Which occupied and virtual blocks of T1 and T2 matter: 7 electrons in 7 orbitals of the cyclopentadienyl radical

The cyclopentadienyl radical (C₅H₅, SMILES C1=CC=C[CH]1, with its heavy atoms numbered from the left). Bond lengths in Å: C1–C2, C3–C4 1.37; C2–C3 1.46; C4–C5, C1–C5 1.42; C1–H6 1.07. We keep 7 electrons in 7 localized ROHF/6-31G* orbitals of the doublet, and freeze the other 28. Filled in the mean field: 1 = σ(C1–H6), 2 = π(C1–C2), 3 = π(C3–C4). Half filled: 4 = p(C2) + p(C3) − p(C5). Empty: 5 = π*(C2–C1–C5), 6 = π*(C3–C4–C5), 7 = σ*(C1–H6).

H = Σ h_pq E_pq + ½ Σ (pq|rs)(E_pq E_rs − δ_qr E_ps), where E_pq = a_p†a_q + b_p†b_q, and a and b annihilate up and down electrons. Our bounds are for this finite model, defined by these rounded integrals, with h_pq = h_qp, (pq|rs) = (qp|rs) = (rs|pq) and all others zero. Repulsion integrals under 15 were replaced by their mean field. All energies are in millihartree.
h11 = −2721, h22 = −2324, h33 = −1958, h44 = −1946, h55 = −1931, h66 = −1594, h77 = −1814, h17 = −246, h23 = −79, h24 = 81, h25 = 207, h26 = 48, h34 = 23, h35 = −69, h36 = 2, h45 = −89, h46 = 37, h56 = −66
(11|11) = 702, (11|22) = 374, (11|33) = 182, (11|44) = 243, (11|55) = 376, (11|66) = 196, (11|77) = 655, (22|22) = 433, (22|33) = 243, (22|44) = 308, (22|55) = 421, (22|66) = 261, (22|77) = 375, (33|33) = 433, (33|44) = 308, (33|55) = 261, (33|66) = 421, (33|77) = 186, (44|44) = 370, (44|55) = 330, (44|66) = 330, (44|77) = 245, (55|55) = 436, (55|66) = 283, (55|77) = 378, (66|66) = 436, (66|77) = 199, (77|77) = 663
(12|12) = 19, (15|15) = 24, (17|17) = 158, (24|24) = 49, (25|25) = 101, (26|26) = 19, (34|34) = 49, (35|35) = 19, (36|36) = 101, (45|45) = 65, (46|46) = 65, (56|56) = 36, (57|57) = 18
(11|24) = −29, (11|25) = −113, (11|26) = −25, (11|35) = 33, (11|45) = 33, (11|46) = −30, (11|56) = 22, (22|17) = 77, (22|25) = −35, (22|26) = −35, (22|35) = 25, (22|36) = 18, (22|45) = 52, (22|46) = −30, (33|17) = 26, (33|25) = 18, (33|26) = 25, (33|35) = −35, (33|36) = −35, (33|45) = −30, (33|46) = 52, (44|17) = 38, (44|24) = −23, (44|25) = 18, (44|34) = −23, (44|36) = 18, (44|45) = −36, (44|46) = −36, (44|56) = 18, (55|17) = 83, (55|25) = −24, (55|26) = −30, (55|35) = 25, (55|36) = 22, (55|45) = 43, (55|46) = −32, (66|17) = 29, (66|25) = 22, (66|26) = 25, (66|35) = −30, (66|36) = −24, (66|45) = −32, (66|46) = 43, (77|24) = −28, (77|25) = −111, (77|26) = −25, (77|35) = 32, (77|45) = 33, (77|46) = −29, (77|56) = 22
(12|15) = −20, (12|57) = −15, (15|27) = −15, (15|57) = 18, (17|25) = −37, (24|25) = 42, (24|26) = −20, (24|34) = 29, (24|45) = 41, (24|46) = 24, (24|56) = −35, (25|56) = −28, (26|45) = −30, (26|56) = 15, (34|35) = −20, (34|36) = 42, (34|45) = 24, (34|46) = 41, (34|56) = −35, (35|46) = −30, (35|56) = 15, (36|56) = −28, (45|56) = −31, (46|56) = −31

We want the energy E of the lowest doublet to within 1.5, using only some blocks of the three-index conditions. A block takes each factor from one class of the mean field's orbitals: occupied (o), {1,2,3}; singly occupied (s), {4}; virtual (v), {5,6,7}. The variational 2-RDM (two-electron reduced density matrix) lower bound, or bootstrap, is a semidefinite program. Its unknowns are the one- and two-body moments (expectation values), and it minimizes ⟨H⟩ under conditions that the true state meets. The moments that it finds, the minimizer, need not be those of any state. They can be taken real, and averaged over spin rotations and the changes of orbitals' signs that leave H unchanged. For an open shell, averaging over rotations makes the program smaller but the bound weaker. We start with the sum rules ⟨N⟩ = 7, ⟨E_pq N⟩ = 7⟨E_pq⟩ and ⟨S²⟩ = ¾, and with ⟨O†O⟩ ≥ 0 for every O that removes two electrons (the P condition), adds two (Q) or moves one (G). At each step we try further conditions, shortlist them, and from that list keep the cheapest that meets the target, or else the cheapest that gains at least half as much as the best. A new block can be a matrix of its own, or share one with other blocks, which adds the entries between them. If it joins the last matrix that we kept, we count only the rise in cost.

For orbital 1, say, α1 = a1†a1, β1 = b1†b1, α1′ = 1 − α1, n1 = E11, m1 = 2 − n1, q1 = n1 − 1, S1 is its spin, and z1, s1 and d1 project on zero, single and double occupation. A configuration lists the number of electrons in each orbital. The upper bound comes from a trial state, here the lowest doublet eigenvector, at −9675.77. Its main configurations, with their weights rounded down, are 2221000 89.9%, 2121100 1.7%, 2201020 1.6%, 2021200 1.5%, 2211010 1.5%, 2202010 0.65%. Numbers are computed in floating point unless they are called proved. Proved bounds are rounded outwards. Unproved energies and gains can be off by 1 in their last digit, as we round them so that they add up. Working uses the printed numbers, an expectation value given without working uses the unrounded moments, and a 0 may be a small number rounded.

Step 1. P, Q and G give −9700.80, which leaves a gap of 25.03. We show a few of the moments, rounded, in units of 10⁻³. We mostly pick ones that differ a lot from the trial state's, or that a test below depends on.
moment | meaning | trial state | minimizer
q4 | excess electrons in orbital 4 | 14 | 192
s4 | orbital 4 singly occupied | 976 | 797
m3n6 | holes in π(C3–C4) times electrons in π*(C3–C4–C5) | 104 | 162
m3q4 | holes in π(C3–C4) times excess electrons in orbital 4 | 15 | 93
S1·S4 | spin correlation of σ(C1–H6) and orbital 4 | 0 | 5
S4·S7 | spin correlation of orbital 4 and σ*(C1–H6) | 0 | 5
E32 | an electron from π(C1–C2) to π(C3–C4) | 8 | 113
Against the trial state, the minimizer changes the terms of H that move no electrons by +54.7. Among the others, it saves most on moving an electron from π(C1–C2) to π(C3–C4) (−19.9), then an electron from orbital 4 to π*(C2–C1–C5) (−8.0), then an electron from orbital 4 to π*(C3–C4–C5) (−7.9).

To find the numbered tests, we scan thousands of simple three-index inequalities at the minimizer, and pick a few that it breaks, favouring short ones with a large estimated gain.

Erdahl's T1 condition is ⟨O†O + OO†⟩ ≥ 0 for any sum O of products of three annihilators. The three-body terms cancel.
(1) This tests the amplitude for moving two electrons from π(C1–C2) and π*(C2–C1–C5) to orbital 4 and π*(C3–C4–C5) with the T1 operators u = a3a4a6, v = a2a3a5 and w = a3a5a6, writing (u,v) for ⟨u†v + vu†⟩.
(u,u) = ⟨α3α4α6 + α3′α4′α6′⟩ = ⟨¼ m3 + ¼ n6 − ¼ m3q4 − ¼ m3n6 + ¼ q4n6 + ⅓ S3·S4 + ⅓ S3·S6 + ⅓ S4·S6⟩ = ¼(184) + ¼(90) − ¼(93) − ¼(162) + ¼(−8) + ⅓(−7) + ⅓(4) + ⅓(−13) ≈ −2.6, which is already impossible
(v,v) = ⟨α2α3α5 + α2′α3′α5′⟩ = ⟨½ n5 + ¼ m2m3 − ¼ m2n5 − ¼ m3n5 + ⅓ S2·S3 + ⅓ S2·S5 + ⅓ S3·S5⟩ = ½(92) + ¼(60) − ¼(166) − ¼(71) + ⅓(3) + ⅓(4) + ⅓(−6) ≈ 2.1
(w,w) = ⟨α3α5α6 + α3′α5′α6′⟩ = ⟨½ m3 − ¼ m3n5 − ¼ m3n6 + ¼ n5n6 + ⅓ S3·S5 + ⅓ S3·S6 + ⅓ S5·S6⟩ = ½(184) − ¼(71) − ¼(162) + ¼(79) + ⅓(−6) + ⅓(4) + ⅓(5) = 54.5
(u,v) = ⟨−a4†a6†a5a2⟩ = ⟨−⅙ E42E65 + ⅙ E62E45⟩ = −⅙(19) + ⅙(−16) ≈ −5.8
(u,w) = ⟨−a5†a4α3′ + a5†a4α6⟩ = ⟨−⅙ E54m3 + ⅙ E54n6 − ⅙ E53E34 − ⅙ E64E56⟩ = −⅙(18) + ⅙(2) − ⅙(12) − ⅙(0) ≈ −4.7
(v,w) = ⟨−a6†a2α3′ + a6†a2α5⟩ = ⟨−⅙ E62m3 + ⅙ E62n5 − ⅙ E63E32 − ⅙ E52E65⟩ = −⅙(41) + ⅙(−4) − ⅙(27) − ⅙(3) = −12.5
For O = 4u + 3v + w, (O,O) = 16(−2.6) + 9(2.1) + 54.5 + 24(−5.8) + 8(−4.7) + 6(−12.5) = −220, which is impossible. The trial state gives 77.

T2 is like T1, but for products of a creator followed by two annihilators. T2′ extends T2 by letting each of its two squares add its own single annihilators, on any of the same orbitals, to O.
(2) This tests the spins and occupations of σ(C1–H6), orbital 4 and σ*(C1–H6) with the T2′ operators u = E74a7 and v = a1E14.
(u,u) = ⟨n7 − d7 − 2 S4·S7⟩ = 21 − 10 − 2(5) = 1
(v,v) = ⟨m1 − z1 − 2 S1·S4⟩ = 22 − 11 − 2(5) = 1
(u,v) = ⟨−¼ m1n7 + S1·S7⟩ = −¼(41) + 0 = −10.25
For O = u + v, (O,O) = 1 + 1 + 2(−10.25) = −18.5, which is impossible. The trial state gives 2.1.

A condition's cost is its number of Lagrange multipliers: one for an equation or inequality, and r(r + 1)/2 for each spin block with r rows, which makes 3724 for P, Q and G. Its least eigenvalue is that of its matrix at the current minimizer, in the moments' units, with a row for each distinct product of operators. Its gain is the rise in the bound when we add it and solve again.
condition | cost | least eigenvalue | gain
T1 on ooo | 37 | 722 | 0.00
T1 on oos | 51 | 376 | 0.00
T1 on oov | 423 | −6.4 | 0.97
T1 on oss | 6 | 104 | 0.00
T1 on osv | 216 | −8.8 | 2.16
T1 on ovv | 423 | −4.2 | 0.18
T1 on ssv | 6 | 0.78 | 0.00
T1 on svv | 51 | 366 | 0.00
T1 on vvv | 37 | 921 | 0.00
T2 on o†oo | 423 | −2.3 | 0.05
T2 on o†os | 216 | −8.0 | 0.25
T2 on o†ov | 1863 | −4.7 | 0.83
T2 on o†ss | 6 | 4.7 | 0.00
T2 on o†sv | 216 | 361 | 0.00
T2 on o†vv | 423 | 829 | 0.00
T2 on s†oo | 51 | 362 | 0.00
T2 on s†os | 27 | 381 | 0.00
T2 on s†ov | 216 | −5.5 | 0.32
T2 on s†ss | 1 | 596 | 0.00
T2 on s†sv | 27 | 381 | 0.00
T2 on s†vv | 51 | 561 | 0.00
T2 on v†oo | 423 | 724 | 0.00
T2 on v†os | 216 | 462 | 0.00
T2 on v†ov | 1863 | −11 | 2.08
T2 on v†ss | 6 | 198 | 0.00
T2 on v†sv | 216 | −5.6 | 0.31
T2 on v†vv | 423 | −2.1 | 0.04
We keep T1 on osv, and the gap falls to 22.87.

Step 2.
moment | meaning | trial state | minimizer
q4 | excess electrons in orbital 4 | 14 | 199
s4 | orbital 4 singly occupied | 976 | 793
m3n6 | holes in π(C3–C4) times electrons in π*(C3–C4–C5) | 104 | 160
n5n7 | electrons in π*(C2–C1–C5) times electrons in σ*(C1–H6) | 3 | 22
E32 | an electron from π(C1–C2) to π(C3–C4) | 8 | 115

(3) This tests the amplitude for moving an electron from π*(C2–C1–C5) to π*(C3–C4–C5) with the T1 operators u = a2b3a6, v = a2b3a5 and w = b3a4a6.
(u,u) = ⟨α2β3α6 + α2′β3′α6′⟩ = ⟨½ n6 + ¼ m2m3 − ¼ m2n6 − ¼ m3n6 − ⅓ S2·S3 + ⅓ S2·S6 − ⅓ S3·S6⟩ = −4, which is already impossible
(v,v) = ⟨α2β3α5 + α2′β3′α5′⟩ = ⟨½ n5 + ¼ m2m3 − ¼ m2n5 − ¼ m3n5 − ⅓ S2·S3 + ⅓ S2·S5 − ⅓ S3·S5⟩ = 5
(w,w) = ⟨β3α4α6 + β3′α4′α6′⟩ = ⟨¼ m3 + ¼ n6 − ¼ m3q4 − ¼ m3n6 + ¼ q4n6 − ⅓ S3·S4 − ⅓ S3·S6 + ⅓ S4·S6⟩ = 4
(u,v) = ⟨a6†a5 − a6†a5α2′ − a6†a5β3′⟩ = ⟨½ E65 − ⅙ E65m2 − ⅓ E65m3 − ⅙ E62E25 + ⅙ E63E35⟩ = 5
(u,w) = ⟨a4†a2β3′ − a4†a2α6⟩ = ⟨⅓ E42m3 − ⅙ E42n6 − ⅙ E43E32 + ⅙ E62E46⟩ = 4
(v,w) = ⟨−a4†a6†a5a2⟩ = ⟨−⅙ E42E65 + ⅙ E62E45⟩ = −6
For O = 2u − v − w, (O,O) = 4(−4) + 5 + 4 − 4(5) − 4(4) + 2(−6) = −55, which is impossible. The trial state gives 24.1.

(4) This tests the amplitude for moving two electrons from σ(C1–H6) and π(C1–C2) to π*(C2–C1–C5) and σ*(C1–H6) with the T2 operators u = b7†b2a7, v = b5†b1a7 and w = a1†a5a7.
(u,u) = ⟨β2α7β7′ + β2′α7′β7⟩ = ⟨½ n7 − d7 − ⅔ S2·S7⟩ = ½(20) − 9 − ⅔(2) ≈ −0.3, which is already impossible
(v,v) = ⟨β1β5′α7 + β1′β5α7′⟩ = ⟨½ n7 + ¼ m1n5 − ¼ m1n7 − ¼ n5n7 − ⅓ S1·S5 − ⅓ S1·S7 + ⅓ S5·S7⟩ = ½(20) + ¼(23) − ¼(39) − ¼(22) − ⅓(1) − ⅓(0) + ⅓(−1) ≈ −0.2, which is already impossible
(w,w) = ⟨α1′α5α7 + α1α5′α7′⟩ = ⟨1 − ½ m1 − ½ n5 − ½ n7 + ¼ m1n5 + ¼ m1n7 + ¼ n5n7 − ⅓ S1·S5 − ⅓ S1·S7 + ⅓ S5·S7⟩ = 1000 − ½(21) − ½(95) − ½(20) + ¼(23) + ¼(39) + ¼(22) − ⅓(1) − ⅓(0) + ⅓(−1) ≈ 952
(u,v) = ⟨−b1†b7†b5b2⟩ = ⟨−⅙ E12E75 + ⅙ E72E15⟩ = −⅙(0) + ⅙(0) = 0
(u,w) = ⟨a5†b7†b2a1⟩ = ⟨⅓ E51E72 + ⅙ E71E52⟩ = ⅓(79) + ⅙(72) ≈ 38
(v,w) = ⟨a5†b5†b1a1⟩ = ⟨½ E51²⟩ = ½(−79) = −39.5
For O = 14u − 12v − w, (O,O) = 196(−0.3) + 144(−0.2) + 952 − 336(0) − 28(38) + 24(−39.5) ≈ −1148, which is impossible. The trial state gives 467.

From here on we list a block on its own only if its least eigenvalue is negative, and among the six lowest for single blocks. We try only a few shared matrices: up to five that add a block to the last matrix that we kept and, from step 3, up to two that pair new blocks of the other type, T1 or T2. Where there are more to choose from, we compare their least eigenvalues, and favour low ones. We solve with 31 conditions, and list 11.
condition | cost | least eigenvalue | gain
T1 on oov | 423 | −12 | 0.97
T1 on ovv | 423 | −2.7 | 0.16
T2 on o†oo | 423 | −0.69 | 0.04
T2 on o†ov | 1863 | −4.8 | 0.69
T2 on v†ov | 1863 | −9.4 | 1.54
T2 on v†vv | 423 | −0.79 | 0.01
T1 on osv and ooo in one matrix | 190 | −2.6 | 0.45
T1 on osv and oos in one matrix | 240 | −2.3 | 0.35
T1 on osv and oov in one matrix | 990 | −17 | 3.07
T1 on osv and ovv in one matrix | 990 | −7.8 | 1.66
T1 on osv and ssv in one matrix | 60 | −8.4 | 1.07
We keep T1 on osv and oov in one matrix, and the gap falls to 19.80.

Step 3.
moment | meaning | trial state | minimizer
q4 | excess electrons in orbital 4 | 14 | 200
s4 | orbital 4 singly occupied | 976 | 790
z1 | σ(C1–H6) empty | 7 | 10
m1n5 | holes in σ(C1–H6) times electrons in π*(C2–C1–C5) | 3 | 25
E32 | an electron from π(C1–C2) to π(C3–C4) | 8 | 122

(5) This tests the amplitude for moving two electrons from σ(C1–H6) and π(C1–C2) to π*(C2–C1–C5) and σ*(C1–H6) with the T1 operators u = a1b5a7, v = a1a5b7 and w = a1b1a2.
(u,u) = ⟨α1β5α7 + α1′β5′α7′⟩ = ⟨½ m1 − ¼ m1n5 − ¼ m1n7 + ¼ n5n7 − ⅓ S1·S5 + ⅓ S1·S7 − ⅓ S5·S7⟩ = ½(20) − ¼(25) − ¼(37) + ¼(21) − ⅓(2) + ⅓(0) − ⅓(−1) ≈ −0.6, which is already impossible
(v,v) = ⟨α1α5β7 + α1′α5′β7′⟩ = ⟨½ m1 − ¼ m1n5 − ¼ m1n7 + ¼ n5n7 + ⅓ S1·S5 − ⅓ S1·S7 − ⅓ S5·S7⟩ = ½(20) − ¼(25) − ¼(37) + ¼(21) + ⅓(2) − ⅓(0) − ⅓(−1) = 0.75
(w,w) = ⟨α1β1α2 + α1′β1′α2′⟩ = ⟨1 − m1 − ½ m2 + z1 + ½ m1m2⟩ = 1000 − 20 − ½(194) + 10 + ½(20) = 903
(u,v) = ⟨−a5†b7†b5a7⟩ = ⟨⅔ S5·S7⟩ = ⅔(−1) ≈ −0.7
(u,w) = ⟨a7†b5†b1a2⟩ = ⟨⅓ E51E72 + ⅙ E71E52⟩ = ⅓(71) + ⅙(77) = 36.5
(v,w) = ⟨−a5†b7†b1a2⟩ = ⟨−⅙ E51E72 − ⅓ E71E52⟩ = −⅙(71) − ⅓(77) = −37.5
For O = 20u − 5v − w, (O,O) = 400(−0.6) + 25(0.75) + 903 − 200(−0.7) − 40(36.5) + 10(−37.5) ≈ −1013, which is impossible. The trial state gives 487.

(6) This tests the amplitude for moving two electrons from σ(C1–H6) and π(C1–C2) to π*(C2–C1–C5) and σ*(C1–H6) with the T2 operators u = b1†a1b5, v = b2†a1b7 and w = a7†a1a2.
(u,u) = ⟨α1β1′β5 + α1′β1β5′⟩ = ⟨½ m1 − z1 − ⅔ S1·S5⟩ = −1, which is already impossible
(v,v) = ⟨α1β2′β7 + α1′β2β7′⟩ = ⟨½ m1 − ¼ m1m2 − ¼ m1n7 + ¼ m2n7 + ⅓ S1·S2 − ⅓ S1·S7 − ⅓ S2·S7⟩ = −1, which is already impossible
(w,w) = ⟨α1α2α7′ + α1′α2′α7⟩ = ⟨1 − ½ m1 − ½ m2 − ½ n7 + ¼ m1m2 + ¼ m1n7 + ¼ m2n7 + ⅓ S1·S2 − ⅓ S1·S7 − ⅓ S2·S7⟩ = 901
(u,v) = ⟨−b1†b7†b5b2⟩ = ⟨−⅙ E12E75 + ⅙ E72E15⟩ = 0
(u,w) = ⟨a7†b5†b1a2⟩ = ⟨⅓ E51E72 + ⅙ E71E52⟩ = 36
(v,w) = ⟨a7†b7†b2a2⟩ = ⟨½ E72²⟩ = 21
For O = 19u + 10v − w, (O,O) = 361(−1) + 100(−1) + 901 + 380(0) − 38(36) − 20(21) = −1348, which is impossible. The trial state gives 537.

We solve with 32 conditions, and list 13.
condition | cost | least eigenvalue | gain
T1 on ovv | 423 | −4.7 | 0.67
T2 on o†oo | 423 | −0.90 | 0.13
T2 on o†os | 216 | −0.71 | 0.00
T2 on o†ov | 1863 | −3.4 | 0.53
T2 on v†ov | 1863 | −5.3 | 0.76
T2 on v†vv | 423 | −4.5 | 0.10
T1 on osv, oov and oos in one matrix | 510 | −4.3 | 0.91
T1 on osv, oov and oss in one matrix | 141 | −3.4 | 0.88
T1 on osv, oov and ovv in one matrix | 1800 | −12 | 4.93
T1 on osv, oov and ssv in one matrix | 141 | −4.6 | 0.38
T1 on osv, oov and svv in one matrix | 510 | −7.6 | 1.84
T2 on s†ov and v†ov in one matrix | 3294 | −11 | 1.52
T2 on o†ov and v†vv in one matrix | 3987 | −8.1 | 1.52
The last addition has raised the gain of T1 on ovv from 0.16 to 0.67. We keep T1 on osv, oov and ovv in one matrix, and the gap falls to 14.87.

Step 4. The unit is now 10⁻⁴.
moment | meaning | trial state | minimizer
q4 | excess electrons in orbital 4 | 137 | 1215
s4 | orbital 4 singly occupied | 9759 | 8748
m1n7 | holes in σ(C1–H6) times electrons in σ*(C1–H6) | 302 | 350
E32 | an electron from π(C1–C2) to π(C3–C4) | 77 | 782
E51² | a pair from σ(C1–H6) to π*(C2–C1–C5) | −230 | −675
Against the trial state, the minimizer changes the terms of H that move no electrons by +33.5. Among the others, it saves most on moving an electron from π(C1–C2) to π(C3–C4) (−14.0), then an electron from orbital 4 to π*(C2–C1–C5) (−4.8), then an electron from orbital 4 to π*(C3–C4–C5) (−4.6).

(7) This tests the amplitude for moving a pair from σ(C1–H6) to π*(C2–C1–C5) with the T1 operators u = a1b1a7, v = a2b2a7 and w = a5b5a7.
(u,u) = ⟨α1β1α7 + α1′β1′α7′⟩ = ⟨½ n7 + z1 − ½ m1n7⟩ = ½(177) + 89 − ½(350) = 2.5
(v,v) = ⟨α2β2α7 + α2′β2′α7′⟩ = ⟨½ n7 + z2 − ½ m2n7⟩ = ½(177) + 323 − ½(186) = 318.5
(w,w) = ⟨α5β5α7 + α5′β5′α7′⟩ = ⟨1 − n5 − ½ n7 + d5 + ½ n5n7⟩ = 10000 − 857 − ½(177) + 281 + ½(183) = 9427
(u,v) = ⟨a2†b2†b1a1⟩ = ⟨½ E21²⟩ = ½(36) = 18
(u,w) = ⟨a5†b5†b1a1⟩ = ⟨½ E51²⟩ = ½(−675) = −337.5
(v,w) = ⟨a5†b5†b2a2⟩ = ⟨½ E52²⟩ = ½(−2788) = −1394
For O = 18u + 4v + w, (O,O) = 324(2.5) + 16(318.5) + 9427 + 144(18) + 36(−337.5) + 8(−1394) = −5377, which is impossible. The trial state gives 2468.

We solve with 31 conditions, and list 10.
condition | cost | least eigenvalue | gain
T2 on o†oo | 423 | −1.5 | 0.01
T2 on o†ov | 1863 | −5.7 | 0.07
T2 on v†ov | 1863 | −5.2 | 0.03
T1 on osv, oov, ovv and ooo in one matrix | 640 | −65 | 1.63
T1 on osv, oov, ovv and oos in one matrix | 780 | −67 | 1.24
T1 on osv, oov, ovv and oss in one matrix | 222 | −77 | 0.90
T1 on osv, oov, ovv and ssv in one matrix | 222 | −47 | 0.42
T1 on osv, oov, ovv and svv in one matrix | 780 | −78 | 2.18
T2 on o†vv and v†ov in one matrix | 3987 | −28 | 0.53
T2 on o†ov and s†oo in one matrix | 2481 | −14 | 0.24
The last addition has cut the gain of T2 on v†ov from 0.76 to 0.03. We keep T1 on osv, oov, ovv and ooo in one matrix, and the gap falls to 13.24.

Step 5. The unit is now 10⁻³.
moment | meaning | trial state | minimizer
q4 | excess electrons in orbital 4 | 14 | 125
s4 | orbital 4 singly occupied | 976 | 871
E32 | an electron from π(C1–C2) to π(C3–C4) | 8 | 73
E64 | an electron from orbital 4 to π*(C3–C4–C5) | −7 | 42
E53q4 | an electron from π(C3–C4) to π*(C2–C1–C5), times excess electrons in orbital 4 | 2 | 26

(8) This tests the amplitude for moving two electrons from π(C1–C2) to orbital 4 and π*(C2–C1–C5) with the T1 operators u = a4b4a5, v = a3a4b4 and w = a2b2a4.
(u,u) = ⟨α4β4α5 + α4′β4′α5′⟩ = ⟨½ − ½ q4 − ½ s4 + ½ q4n5⟩ = 500 − ½(125) − ½(871) + ½(−2) = 1
(v,v) = ⟨α3α4β4 + α3′α4′β4′⟩ = ⟨½ + ½ q4 − ½ s4 − ½ m3q4⟩ = 500 + ½(125) − ½(871) − ½(61) = 96.5
(w,w) = ⟨α2β2α4 + α2′β2′α4′⟩ = ⟨½ − ½ m2 + ½ q4 + z2 − ½ m2q4⟩ = 500 − ½(145) + ½(125) + 32 − ½(62) = 491
(u,v) = ⟨−a5†a3 + a5†a3α4 + a5†a3β4⟩ = ⟨½ E53q4⟩ = ½(26) = 13
(u,w) = ⟨−a5†b4†b2a2⟩ = ⟨−½ E42E52⟩ = −½(−77) = 38.5
(v,w) = ⟨−a3†b4†b2a2⟩ = ⟨−½ E32E42⟩ = −½(−2) = 1
For O = 13u − 2v − w, (O,O) = 169(1) + 4(96.5) + 491 − 52(13) − 26(38.5) + 4(1) = −627, which is impossible. The trial state gives 570.

We solve with 30 conditions, and list 10.
condition | cost | least eigenvalue | gain
T2 on o†ov | 1863 | −0.18 | 0.00
T2 on v†ov | 1863 | −1.9 | 0.04
T2 on v†vv | 423 | −0.39 | 0.00
T1 on osv, oov, ovv, ooo and oos in one matrix | 855 | −6.0 | 1.13
T1 on osv, oov, ovv, ooo and oss in one matrix | 246 | −4.4 | 0.74
T1 on osv, oov, ovv, ooo and ssv in one matrix | 246 | −5.0 | 0.72
T1 on osv, oov, ovv, ooo and svv in one matrix | 855 | −7.3 | 2.35
T1 on osv, oov, ovv, ooo and vvv in one matrix | 705 | −2.3 | 0.67
T2 on s†ov and v†ov in one matrix | 3294 | −2.5 | 0.11
T2 on o†ov and v†ov in one matrix | 7371 | −1.9 | 0.09
We keep T1 on osv, oov, ovv, ooo and svv in one matrix, and the gap falls to 10.89.

Step 6. The unit is now 10⁻⁴.
moment | meaning | trial state | minimizer
q4 | excess electrons in orbital 4 | 137 | 1411
s4 | orbital 4 singly occupied | 9759 | 8538
q4n7 | excess electrons in orbital 4 times electrons in σ*(C1–H6) | 3 | 114
E32 | an electron from π(C1–C2) to π(C3–C4) | 77 | 854
E43m1 | an electron from π(C3–C4) to orbital 4, times holes in σ(C1–H6) | −6 | 88

(9) This tests the amplitude for moving an electron from π(C3–C4) to orbital 4 with the T2 operators u = E37a1, v = E41a7 and w = E47a1.
(u,u) = ⟨m1 − ½ m1m3 − ½ m1n7 + ½ m3n7 − 2 S3·S7⟩ = 8
(v,v) = ⟨½ m1 + ½ n7 + ½ m1q4 − ½ m1n7 − ½ q4n7 − 2 S1·S4⟩ = −1, which is already impossible
(w,w) = ⟨½ m1 + ½ n7 + ½ m1q4 − ½ m1n7 − ½ q4n7 − 2 S4·S7⟩ = 0
(u,v) = ⟨−½ E41E13 − ½ E73E47⟩ = −18
(u,w) = ⟨½ E43m1 + E73E47⟩ = 26
(v,w) = ⟨−¼ m1 − ¼ n7 − ¼ m1q4 + ¼ m1n7 + ¼ q4n7 + S1·S4 − S1·S7 + S4·S7⟩ = 13
For O = u + v − w, (O,O) = 8 + (−1) + 0 + 2(−18) − 2(26) − 2(13) = −107, which is impossible. The trial state gives 39.

We solve with 28 conditions, and list 8.
condition | cost | least eigenvalue | gain
T2 on o†ov | 1863 | −0.68 | 0.00
T2 on s†ov | 216 | −4.5 | 0.01
T1 on osv, oov, ovv, ooo, svv and oos in one matrix | 945 | −52 | 1.21
T1 on osv, oov, ovv, ooo, svv and oss in one matrix | 273 | −41 | 0.80
T1 on osv, oov, ovv, ooo, svv and ssv in one matrix | 273 | −64 | 0.67
T1 on osv, oov, ovv, ooo, svv and vvv in one matrix | 780 | −15 | 0.59
T2 on o†ov and s†ov in one matrix | 3294 | −17 | 0.05
T2 on s†ov and v†ov in one matrix | 3294 | −6.9 | 0.02
We keep T1 on osv, oov, ovv, ooo, svv and oss in one matrix, and the gap falls to 10.09.

Step 7.
moment | meaning | trial state | minimizer
q4 | excess electrons in orbital 4 | 137 | 1323
s4 | orbital 4 singly occupied | 9759 | 8629
m1m3 | holes in σ(C1–H6) times holes in π(C3–C4) | 12 | 221
q4n7 | excess electrons in orbital 4 times electrons in σ*(C1–H6) | 3 | 112
E32 | an electron from π(C1–C2) to π(C3–C4) | 77 | 796
Against the trial state, the minimizer changes the terms of H that move no electrons by +33.8. Among the others, it saves most on moving an electron from π(C1–C2) to π(C3–C4) (−15.2), then an electron from orbital 4 to π*(C3–C4–C5) (−5.3), then an electron from orbital 4 to π*(C2–C1–C5) (−5.1).

(10) This tests the amplitude for moving an electron from π(C3–C4) to orbital 4 with the T2 operators u = a4†a1a7, v = a3†a1a7 and w = b3†b1a7.
(u,u) = ⟨α1α4′α7 + α1′α4α7′⟩ = ⟨¼ m1 + ¼ n7 + ¼ m1q4 − ¼ m1n7 − ¼ q4n7 − ⅓ S1·S4 + ⅓ S1·S7 − ⅓ S4·S7⟩ = −3, which is already impossible
(v,v) = ⟨α1α3′α7 + α1′α3α7′⟩ = ⟨½ m1 − ¼ m1m3 − ¼ m1n7 + ¼ m3n7 − ⅓ S1·S3 + ⅓ S1·S7 − ⅓ S3·S7⟩ = 6
(w,w) = ⟨β1β3′α7 + β1′β3α7′⟩ = ⟨½ m1 − ¼ m1m3 − ¼ m1n7 + ¼ m3n7 − ⅓ S1·S3 − ⅓ S1·S7 + ⅓ S3·S7⟩ = 13
(u,v) = ⟨a4†a3α1′ − a4†a3α7⟩ = ⟨⅙ E43m1 − ⅙ E43n7 + ⅙ E41E13 + ⅙ E73E47⟩ = 10
(u,w) = ⟨a4†b1†b3a1⟩ = ⟨−⅙ E43m1 + ⅓ E41E13⟩ = 3
(v,w) = ⟨a1†b3†b1a3⟩ = ⟨−⅔ S1·S3⟩ = −3
For O = 5u − 3v − w, (O,O) = 25(−3) + 9(6) + 13 − 30(10) − 10(3) + 6(−3) = −356, which is impossible. The trial state gives 144.

We solve with 26 conditions, and list 7.
condition | cost | least eigenvalue | gain
T2 on s†ov | 216 | −8.7 | 0.01
T2 on v†vv | 423 | −0.05 | 0.00
T1 on osv, oov, ovv, ooo, svv, oss and oos in one matrix | 972 | −55 | 1.48
T1 on osv, oov, ovv, ooo, svv, oss and ssv in one matrix | 282 | −64 | 1.05
T1 on osv, oov, ovv, ooo, svv, oss and vvv in one matrix | 804 | −22 | 0.45
T2 on o†ov and s†ov in one matrix | 3294 | −17 | 0.04
T2 on s†ov and v†ov in one matrix | 3294 | −11 | 0.03
We keep T1 on osv, oov, ovv, ooo, svv, oss and ssv in one matrix, and the gap falls to 9.04.

We stop here, at our limit of seven steps.

These seven additions cost 5056, and fall short of the target. For comparison, P, Q and G would leave 6.86 with all of T1 at a cost of 6958, or 1.32 with all of T2′ at a cost of 74781.

For the member of the multiplet with Sz = S, which S₊ annihilates, instead of the average over rotations, P, Q and G alone would cost 10675 and leave an energy gap of 12.76.

For the conditions that we kept, the Lagrange multipliers write H as a constant plus terms with nonnegative expectation values (a sum-of-squares certificate, too long to print). Rounding them and the trial state, checking in exact arithmetic and rounding the result outwards proves −9684.82 ≤ E ≤ −9675.77.
Evaluating the certificate in the trial state shows where the remaining gap is, rounded so as to add up: 0.69 in P, 0.52 in Q, 3.59 in G and 4.24 in T1 on osv, oov, ovv, ooo, svv, oss and ssv in one matrix.